Jaynes–Cummings–Hubbard model on the kagome lattice at filling 1

Each site of the infinite kagome lattice (corner-sharing triangles) holds any number of photons a, and one two-level atom with lowering operator σ, so that n = a†a + σ†σ counts excitations. A site has 4 neighbours.
H = −Σ_⟨ij⟩ K_ij + Σ u_i, with K_ij = a_i†a_j + h.c. and u = −40(a†σ + σ†a).
Bound e, the lowest energy per site at mean density ⟨n⟩ = 1.

Bounds and percentage ranges are rounded outwards (lower ends down, upper ends up). Gaps and other percentages come from the printed numbers.

Anderson's bound writes H as a sum of overlapping cluster Hamiltonians h, each at least its lowest level. A chemical potential handles the density: replacing u by v = u + 23n shifts e by 23. Each h conserves N = Σ n, so small N can be diagonalized (levels at or near the minimum are rounded down, to certified floors). For the tail of large N, h is bounded by a sum of one-site floors, since ±K_ij ≤ n_i + n_j, and a tangent to the lower polariton, −40√n, gives u ≥ −30 − (40/3)n.
A bond has h = −K₁₂ + ¼(v₁ + v₂). On |σ, σ⟩, |a, σ⟩, |a, a⟩, |aσ, 0⟩, |a², 0⟩ (symmetrized) it is [23/2, −10√2, 0, 0, 0; −10√2, 23/2, −10√2, −1, 0; 0, −10√2, 23/2, 0, −2; 0, −1, 0, 23/2, −10√2; 0, 0, −2, −10√2, 23/2]. For N = 0…4 the lowest levels are 0, −4.762, −8.7423, −8.507, −7.615. For whole n the floor is (17/12)n − 7.5 ≥ 1.4n − 7.5 on each end, so h ≥ 1.4N − 15, which is at least −8 from N = 5 on. So e ≥ −23 + 2 × (−8.7423) ≥ −40.485.

Trial states bound e from above. The best Gutzwiller product of one-site states that was found has n = 1. On-site energy −40 and hopping 0 give e ≤ −40.000. Products of clusters of 2 sites, holding 1/4 of the bonds, give −40.031. Those of 3 sites, holding 1/2 of the bonds, give −40.067. A pair gas starts from n = 1 everywhere, each site in its lowest state, with energy −40. Exciting a bond to the normalized first-order correction to its two sites costs Δ = 400/17, with matrix element τ = 1.213. Let ψ be the square root of a distribution that excites disjoint bonds with weight y² each, y = 0.051. As ψ ≥ 0 and no off-diagonal element of H is positive, other hops can be dropped, and a bond that is excited with probability w adds at most w(Δ − 2τ/y). The monomer–dimer recursion gives w ≥ 0.002554. With 2 bonds per site that adds at most −0.122, so e ≤ −40.122.

In the table, a cluster's bonds first have equal weights within a class, each with its share of its ends. Then each u, n and bond gets its own weight. The chemical potential is optimized for every entry. Sectors up to the listed N are certified one by one, on symmetric states, which hold the lowest level by Perron–Frobenius. A star is all the bonds at one site. A star's rim is the bonds among its tips. An asterisk means that the tail's floor is reached, so a higher N could do better. Gaps from the reweighted bounds to −40.122 are relative to T = 0.243, the size of the retained hopping energy in the pair gas.
clusters | sites | N ≤ | states in the largest sector | e ≥ (equal) | e ≥ (reweighted) | gap | seconds
bonds | 2 | 18 | 37 | −40.485 | −40.485 | 149% | 0.06
pairs of adjacent bonds | 3 | 16 | 529 | −40.338 | −40.296 | 72% | 2
triangles | 3 | 8 | 51 | −40.293 | −40.293 | 70% | 0.2
stars | 5 | 26 | 31857 | −40.212 | −40.168* | 19% | 22
stars with their rims | 5 | 26 | 82876 | −40.223 | −40.168* | 19% | 86

For the stars with their rims, leaving the weights of n, of u or of the bonds unoptimized gives −40.210, −40.216 or −40.221. With all weights free, also making equivalent sites agree on every P(n) up to n = 4 gives −40.167. Thus −40.167 ≤ e ≤ −40.122, and the Gutzwiller bound is too high by 50% to 69% of T.

With the hopping scaled by s, using reweighted triangles:
s | e ≥ | Gutzwiller e ≤
1/4 | −40.017 | −40.000
1/2 | −40.068 | −40.000
3/4 | −40.159 | −40.000
5/4 | −40.472 | −40.000
3/2 | −40.699 | −40.000
2 | −41.293 | −40.210
As e is concave in s, the true hopping energy at s = 1 is at least (−40.699 + 40.122)/0.5 = −1.154 and at most (−40.122 + 40.017)/0.75 = −0.14.